The order of the low levels of BH₂⁵⁺ (line, R = 0.6 bohr)

Two electrons move in the continuum around fixed nuclei: B, H(1) and H(2) lie on a line in that order, with spacing R, where R = 0.6. In atomic units Ĥ = h₁ + h₂ + 1/r₁₂, with h = −∇²/2 − 5/r_B − 1/r_H(1) − 1/r_H(2). Energies omit the nuclear repulsion, 1/0.6 + 5/0.6 + 5/1.2 ≈ 14.167. The point group is C∞v, of whose rotations about the z axis only multiples of 45° are used to sort the states. Levels are numbered 1¹Σ⁺, 2¹Σ⁺, … in each sector. How much of their order can be proved?

Bounds are rounded outwards (lower ones down, upper ones up). Gaps come from the printed numbers.

The states of h below −1.21 are counted by the eigenvalues above 1 of its Birman–Schwinger kernel. Expanding that in 1950 Sturmians, with a bound on the rest, shows that eigenvalue number 31 is at most 0.94, so there are only 30: 10×σ + 6×π + 3×δ + φ. Gaussian orbitals |i⟩ approximate those, and 6×σ + 3×π + δ more allow for correlation. Bounds on their residuals prove h ≥ Σ eᵢ|i⟩⟨i| − 1.21(1 − P), where P projects on all 44. These are the main ones used below, with their radius about the centre of charge, their mean inverse distance from each kind of centre (which shows where they sit) and their e:

orbital | √⟨r²⟩ | ⟨1/r_B⟩ | ⟨1/r_H(1)⟩ | ⟨1/r_H(2)⟩ | e
1σ | 0.417 | 4.99 | 1.73 | 0.85 | −15.030
2σ | 0.821 | 1.49 | 2.16 | 1.61 | −6.360
1π | 0.962 | 1.39 | 1.18 | 0.80 | −4.972
3σ | 1.24 | 1.35 | 0.87 | 0.60 | −4.506
4σ | 1.5 | 0.93 | 1.01 | 1.30 | −3.173
2π | 1.6 | 0.76 | 0.79 | 0.79 | −2.741
5σ | 1.9 | 0.71 | 0.84 | 0.70 | −2.732
1δ | 1.8 | 0.70 | 0.68 | 0.58 | −2.515
3π | 2.2 | 0.66 | 0.60 | 0.48 | −2.370
6σ | 2.5 | 0.64 | 0.49 | 0.38 | −2.189

Without repulsion a configuration has its bare energy, the sum of its e. A state with an electron outside P is only known to lie above −15.030 − 1.21 = −16.240, a ceiling on every bound from these orbitals. Bazley's projection restores part of the repulsion: by Cauchy–Schwarz, 1/r₁₂ is at least the operator that is (Q r₁₂ Q)⁻¹ on a set Q of configurations and 0 elsewhere, so that replacement lowers every level. Here Q holds all 1936 products, and the true Ĥ in the same space gives upper bounds (25 s). Each gap is relative to the level's distance below the one-electron ion at −15.029.

level | leading configuration (uncertified) | its bare energy | lower | upper | gap
1¹Σ⁺ | (1σ)² 98% | −15.030 − 15.030 = −30.060 | −27.288 | −27.084 | 1.7%
1³Σ⁺ | 1σ 2σ 98% | −15.030 − 6.360 = −21.390 | −20.231 | −20.218 | 0.25%
2¹Σ⁺ | 1σ 2σ 96% | −15.030 − 6.360 = −21.390 | −20.035 | −19.980 | 1.1%
1³Π | 1σ 1π 98% | −15.030 − 4.972 = −20.002 | −18.838 | −18.823 | 0.40%
1¹Π | 1σ 1π 96% | −15.030 − 4.972 = −20.002 | −18.717 | −18.678 | 1.1%
2³Σ⁺ | 1σ 3σ 97% | −15.030 − 4.506 = −19.536 | −18.520 | −18.510 | 0.29%
3¹Σ⁺ | 1σ 3σ 95% | −15.030 − 4.506 = −19.536 | −18.385 | −18.348 | 1.1%
3³Σ⁺ | 1σ 4σ 94% | −15.030 − 3.173 = −18.203 | −17.432 | −17.415 | 0.71%
4¹Σ⁺ | 1σ 4σ 92% | −15.030 − 3.173 = −18.203 | −17.362 | −17.323 | 1.7%
4³Σ⁺ | 1σ 5σ 94% | −15.030 − 2.732 = −17.762 | −17.128 | −17.112 | 0.77%
5¹Σ⁺ | 1σ 5σ 95% | −15.030 − 2.732 = −17.762 | −17.113 | −17.091 | 1.1%
2³Π | 1σ 2π 95% | −15.030 − 2.741 = −17.771 | −17.084 | −17.064 | 0.98%
2¹Π | 1σ 2π 94% | −15.030 − 2.741 = −17.771 | −17.070 | −17.046 | 1.2%
1³Δ | 1σ 1δ 96% | −15.030 − 2.515 = −17.545 | −16.907 | −16.890 | 0.91%
1¹Δ | 1σ 1δ 96% | −15.030 − 2.515 = −17.545 | −16.906 | −16.887 | 1.0%
3³Π | 1σ 3π 94% | −15.030 − 2.370 = −17.400 | −16.818 | −16.805 | 0.73%
3¹Π | 1σ 3π 90% | −15.030 − 2.370 = −17.400 | −16.789 | −16.767 | 1.3%
5³Σ⁺ | 1σ 6σ 93% | −15.030 − 2.189 = −17.219 | −16.694 | −16.683 | 0.67%

The same calculation puts every other level at −16.658 or above, so exactly 5·1 + 4·2 + 5·3 + 4·6 = 52 states lie lower, counting each level's spin and spatial degeneracy. The proved order is 1¹Σ⁺ < 1³Σ⁺ < 2¹Σ⁺ < 1³Π < 1¹Π < 2³Σ⁺ < 3¹Σ⁺ < 3³Σ⁺ < 4¹Σ⁺ < {4³Σ⁺, 5¹Σ⁺} < {2³Π, 2¹Π} < {1³Δ, 1¹Δ} < 3³Π < 3¹Π < 5³Σ⁺, with overlapping enclosures in braces.

Separate Temple–Lehmann bounds with correlated Gaussians narrow 1¹Σ⁺ to [−27.0927645, −27.0927252], 1³Σ⁺ to [−20.219854, −20.219600], 2¹Σ⁺ to [−19.98546, −19.98503], 1³Π to [−18.82598, −18.82482] and 3¹Σ⁺ to [−18.35172, −18.35090].

Where one configuration makes up at least half of both a triplet and a singlet of the same symmetry, the best of these enclosures test Hund's rule. The means are those of the pure configuration in each spin:

configuration | levels | ⟨r₁₂⟩ | ⟨1/r₁₂⟩ | singlet − triplet | lower level
1σ 2σ | 1³Σ⁺, 2¹Σ⁺ | 0.969, 0.903 | 1.21, 1.51 | [0.234140, 0.234824] | triplet
1σ 1π | 1³Π, 1¹Π | 0.970, 0.906 | 1.24, 1.45 | [0.10782, 0.14798] | triplet
1σ 3σ | 2³Σ⁺, 3¹Σ⁺ | 1.11, 1.08 | 1.07, 1.29 | [0.15828, 0.16910] | triplet
1σ 4σ | 3³Σ⁺, 4¹Σ⁺ | 1.53, 1.51 | 0.827, 0.930 | [0.053, 0.109] | triplet
1σ 5σ | 4³Σ⁺, 5¹Σ⁺ | 1.80, 1.80 | 0.673, 0.707 | [−0.001, 0.037] | undecided
1σ 2π | 2³Π, 2¹Π | 1.62, 1.61 | 0.742, 0.768 | [−0.006, 0.038] | undecided
1σ 1δ | 1³Δ, 1¹Δ | 1.68, 1.68 | 0.693, 0.699 | [−0.016, 0.020] | undecided
1σ 3π | 3³Π, 3¹Π | 2.04, 2.02 | 0.625, 0.675 | [0.016, 0.051] | triplet